⁵⁰V in the f7/2–p3/2 shell model with a contact force

⁵⁰V is modelled as three protons and seven neutrons outside an inert ⁴⁰Ca core, in the finite basis of the orbits 0f7/2 and 1p3/2 at ε = 0 and 2.1 MeV. They interact only through the contact force −C b³ δ(r₁ − r₂), for oscillator orbitals of length b, with C = 70 MeV for pairs of isospin 0 and 50 MeV for isospin 1. Bound the ground-state energy E, the lowest of 14,398 levels.

Bounds are rounded outwards (lower ones down, upper ones up). Gaps come from the printed numbers, and each set of other percentages is rounded to sum to 100%, counting any unlisted rest.

Diagonal elements of the interaction V, in MeV:
f7/2–f7/2, J = 0…7: −2.43, −1.78, −0.58, −0.84, −0.28, −0.80, −0.14, −1.39
f7/2–p3/2, J = 2…5: −0.66, −0.73, −0.06, −1.28 (T = 0) and −0.70, 0, −0.22, 0 (T = 1)
p3/2–p3/2, J = 0…3: −1.80, −1.51, −0.36, −1.51
Between J = 0 pairs in f7/2, p3/2, V ≈ [−2.43, −0.97; −0.97, −1.80].

Average over all determinants of protons (f7/2)³, neutrons (f7/2)⁷. Pair counts times means of the unrounded V, isospin 0 then 1, are 11.8125·(−1.1349) + 33.1875·(−0.3474) for f7/2–f7/2. With Σε = 0, this centroid gives E ≤ −24.93.

H is the sum over 45 pairs of V + (ε₁ + ε₂)/9, whose lowest eigenvalues, with their (J, T), are at least −2.996 (0, 1), −2.251 (1, 0), −1.579 (3, 0) and −1.511 (5, 0). So E ≥ 45·(−2.996) ≥ −134.82. By Yang's bound one pair state holds at most 10·16/(2·24) = 10/3 pairs, so filling the multiplets gives E ≥ 10·(−2.996) + 10·(−2.251) + (70/3)·(−1.579) + (5/3)·(−1.511) ≥ −91.84.

Minimizing ⟨H⟩ over two-body density matrices that obey necessary conditions gives a lower bound. Coupled to good angular momentum, the matrix has 30 entries, with ⟨T²⟩ ≥ 6. D, Q and G require ⟨O†O⟩ ≥ 0 for O = aa, a†a† and a†a, and T1 and T2 require ⟨O†O + OO†⟩ ≥ 0 for a†a†a† and a†a†a, in blocks labelled by the rank and isospin of O. Where a row's optimum clearly violates a block not yet imposed, one is named. The last row gives up isospin averaging, to fix exactly Z = 3 valence protons.
conditions | blocks, largest size | E ≥ | gap | violated eigenvalue | time
D | 12, 3 | −134.82 | 3551% | G(1, 0): −3.7 | 20 ms
DQ | 24, 3 | −134.82 | 3551% | G(1, 0): −3.7 | 30 ms
DG | 28, 4 | −35.41 | 248% | T2(5/2, 1/2): −0.17 | 40 ms
DQG | 40, 4 | −35.41 | 248% | T2(5/2, 1/2): −0.17 | 50 ms
+T1 | 58, 12 | −34.38 | 214% | T2(7/2, 1/2): −0.14 | 0.1 s
+T2 | 79, 34 | −31.39 | 115% | – | 0.3 s
+sharp Z | 86, 68 | −30.47 | 84% | – | 2 s
From above, Hartree–Fock (0.3 s) gives −26.47 and diagonalization (14,398 states, 1 s) gives −27.94. So −30.47 ≤ E ≤ −27.94 MeV, with the lower bound from the +sharp Z row, whose own certificate isn't printed. Gaps to that upper bound are shares of 3.01 MeV, the trial state's gain below the centroid.

In the trial state, the DQG certificate's squares make up its gap of 7.47 MeV (G 72%, D 28%). Of its 16 G blocks, these matter most. Listed, from unrounded values, are the lowest eigenvalue at the DQ optimum, the MeV lost if the block is dropped, its squares' value in the trial state, and the main transitions in its leading square.
block | eigenvalue | loss | value | transitions
(3, 0) | −3.73 | 4.6 | 0.72 | 58% f7/2→f7/2, 36% p3/2→f7/2, 4% f7/2→p3/2
(1, 0) | −3.73 | 3.3 | 1.07 | 71% f7/2→f7/2, 29% p3/2→p3/2
(5, 0) | −3.73 | 3.2 | 0.63 | 74% f7/2→f7/2, 23% p3/2→f7/2
(2, 0) | −3.07 | 1.5 | 0.54 | 74% p3/2→f7/2, 19% f7/2→p3/2, 5% f7/2→f7/2
(1, 1) | −0.93 | 0.80 | 1.26 | 54% p3/2→p3/2, 46% f7/2→f7/2
(2, 1) | −0.76 | 0.31 | 0.45 | 53% p3/2→f7/2, 22% f7/2→f7/2, 21% p3/2→p3/2
(7, 0) | −3.73 | 0.064 | 0.26 | 100% f7/2→f7/2
(3, 1) | −0.93 | 0.057 | 0.36 | 67% p3/2→p3/2, 18% p3/2→f7/2, 13% f7/2→f7/2

The orbits' occupations (uncertified), and the number of pairs in the fullest J = 0 isotriplet, with I the total spin:
optimum | f7/2 | p3/2 | pairs | ⟨I²⟩
DQ | 7.47 | 2.53 | 45.00 | −1016.8
DQG | 8.73 | 1.27 | 3.11 | 0.0
+T1 | 8.65 | 1.35 | 3.30 | 0.0
+T2 | 9.50 | 0.50 | 2.66 | 2.0
Hartree–Fock | 9.88 | 0.12 | 1.33 | 42.4
diagonalization | 9.78 | 0.22 | 1.90 | 42.0

Neighbouring nuclei, with the same H, have these two lower bounds and upper bound:
nucleus | DQG | +T2, proton number fixed exactly | E ≤
⁴⁸V | −27.66 | −24.25 | −21.43
⁴⁹V | −31.60 | −27.48 | −25.72
⁵⁰V | −35.41 | −30.47 | −27.94
⁵¹V | −38.86 | −33.43 | −31.97
⁵²V | −41.29 | −34.80 | −32.53
Removing a neutron from ⁵⁰V changes E by 0.46 to 4.75 MeV. E(⁴⁹V) + E(⁵¹V) − 2E(⁵⁰V) is between −5.03 and 3.25, which leaves its sign open.